A strict-correlation bound on the ground state of three electrons hopping on 10 sites of a square lattice

A finite lattice model has three spin-½ electrons, at most two per site. The sites are A (3,0), B (2,1), C (3,1), D (0,2), E (1,2), F (2,2), G (3,2), H (1,3), J (2,3), K (3,3):

        A
      B C
  D E F G
    H J K

The Coulomb pair energy 60/r is rounded to w = 60, 42, 30, 27, 21, 20, 19, 17 at squared distances r² = 1, 2, 4, 5, 8, 9, 10, 13. A pair on one site has w = 90. An attraction −w to D (−90 on the site itself) gives the rounded site energies v = A −17, B −27, C −19, D −90, E −60, F −30, G −20, H −42, J −27, K −19. With n_i counting the particles on site i, the Hamiltonian is Ĥ = T + Σ v_i n_i + W, where W is the total repulsion and T hops with amplitude −t = −5 along the bonds AC, BC, BF, CG, DE, EF, EH, FG, FJ, GK, HJ, JK. E₀ is its lowest eigenvalue.

Bounds are rounded outwards (lower ones down, upper ones up). Gaps come from the printed numbers.

The pair energies are
   A  B  C  D  E  F  G  H  J  K
A 90 42 60 17 21 27 30 17 19 20
B    90 60 27 42 60 42 27 30 27
C       90 19 27 42 60 21 27 30
D          90 60 30 20 42 27 19
E             90 60 30 60 42 27
F                90 60 42 60 42
G                   90 27 42 60
H                      90 60 30
J                         90 60
K                            90

Upper bounds. Without hopping, a best configuration (list of occupied sites) is ADD, with repulsion 17 + 17 + 90 = 124 and site energy −197, so E₀ ≤ −73. A trial vector from diagonalizing 450 states of least |S_z| gives E₀ ≤ −87.13, with ⟨n⟩ = A 0.44, B 0.04, C 0.36, D 1.30, E 0.29, F 0.05, G 0.12, H 0.24, J 0.11, K 0.05. Gaps are relative to the 14.13 that hopping gains.

Lower bounds. For any potential u, Ĥ = (T + Σ (v_i + u_i) n_i) + (W − Σ u_i n_i). The first part describes free fermions, and is at least the sum of its lowest filled levels, which are rounded down here. The second is classical, and is at least its minimum over the 210 configurations.
1. Take u = 0. The filled levels sum to −2·90.84 − 61.40 = −243.08. The classical minimum is 56, at ADK. So E₀ ≥ −187.08 (gap 707%).
2. Take u = −v, which leaves bare hopping. The filled levels sum to −2·13.70 − 8.43 = −35.83. The classical minimum is 124 − 197 = −73, at ADD (tied with ADH). So E₀ ≥ −108.83 (gap 154%).
3. Take the mean field of the trial occupations, Σ_{j≠i} w_ij ⟨n_j⟩ + 45⟨n_i⟩, rounded and shifted: u = (4, 29, 17, 30, 60, 35, 15, 33, 18, 0). The filled levels sum to −2·60.42 − 23.18 = −144.02. The classical minimum is 108 − 110 = −2, at CEH. So E₀ ≥ −146.02 (gap 417%).
4. Maximize over u, which is Kohn–Sham theory with the strictly correlated functional, and round: u = (0, 19, 8, 70, 52, 28, 12, 28, 17, 8). The filled levels sum to −2·23.41 − 21.63 = −68.45. The classical minimum is 98 − 122 = −24, at ADE (tied with ADF, ADJ, BDK, CDE, CDH, DEG and DEK). So E₀ ≥ −92.45 (gap 38%).

Before u is rounded, mixtures of the free ground states and of the classical minima share one density, A 0.35, B 0.09, C 0.34, D 1.00, E 0.33, F 0.13, G 0.19, H 0.26, J 0.19, K 0.13 (uncertified; rounding makes them total 3.01). The determinant of the filled levels is itself a trial state, with energy at most −65.9, which is worse than not hopping at all. The gap of 5.32 has two sources: the trial vector lies 2.56 above step 4's sum of levels and 2.76 above its classical minimum. Eight of the vector's likeliest configurations are
configuration | repulsion W | Σu | W − Σu above its minimum | probability
ADE | 17 + 21 + 60 = 98 | 122 | 0 | 0.129
CDD | 19 + 19 + 90 = 128 | 148 | 4 | 0.119
ADH | 17 + 17 + 42 = 76 | 98 | 2 | 0.112
CDE | 19 + 27 + 60 = 106 | 130 | 0 | 0.104
ADD | 17 + 17 + 90 = 124 | 140 | 8 | 0.091
CDH | 19 + 21 + 42 = 82 | 106 | 0 | 0.091
ADJ | 17 + 19 + 27 = 63 | 87 | 0 | 0.064
DDG | 90 + 20 + 20 = 130 | 152 | 2 | 0.058

Changing the hopping, with u optimized anew and each gap relative to that hopping's gain:
t | E₀ ≥, with u = 0 | E₀ ≥, best u | E₀ ≤ | gap
1 | −184.2 | −74.69 | −74.15 | 47%
3 | −185.2 | −82.53 | −79.79 | 40%
5 | −187.1 | −92.45 | −87.13 | 38%
10 | −196.4 | −120.36 | −108.93 | 32%
30 | −286.2 | −238.20 | −220.05 | 12%
100 | −763.7 | −718.08 | −693.46 | 4.0%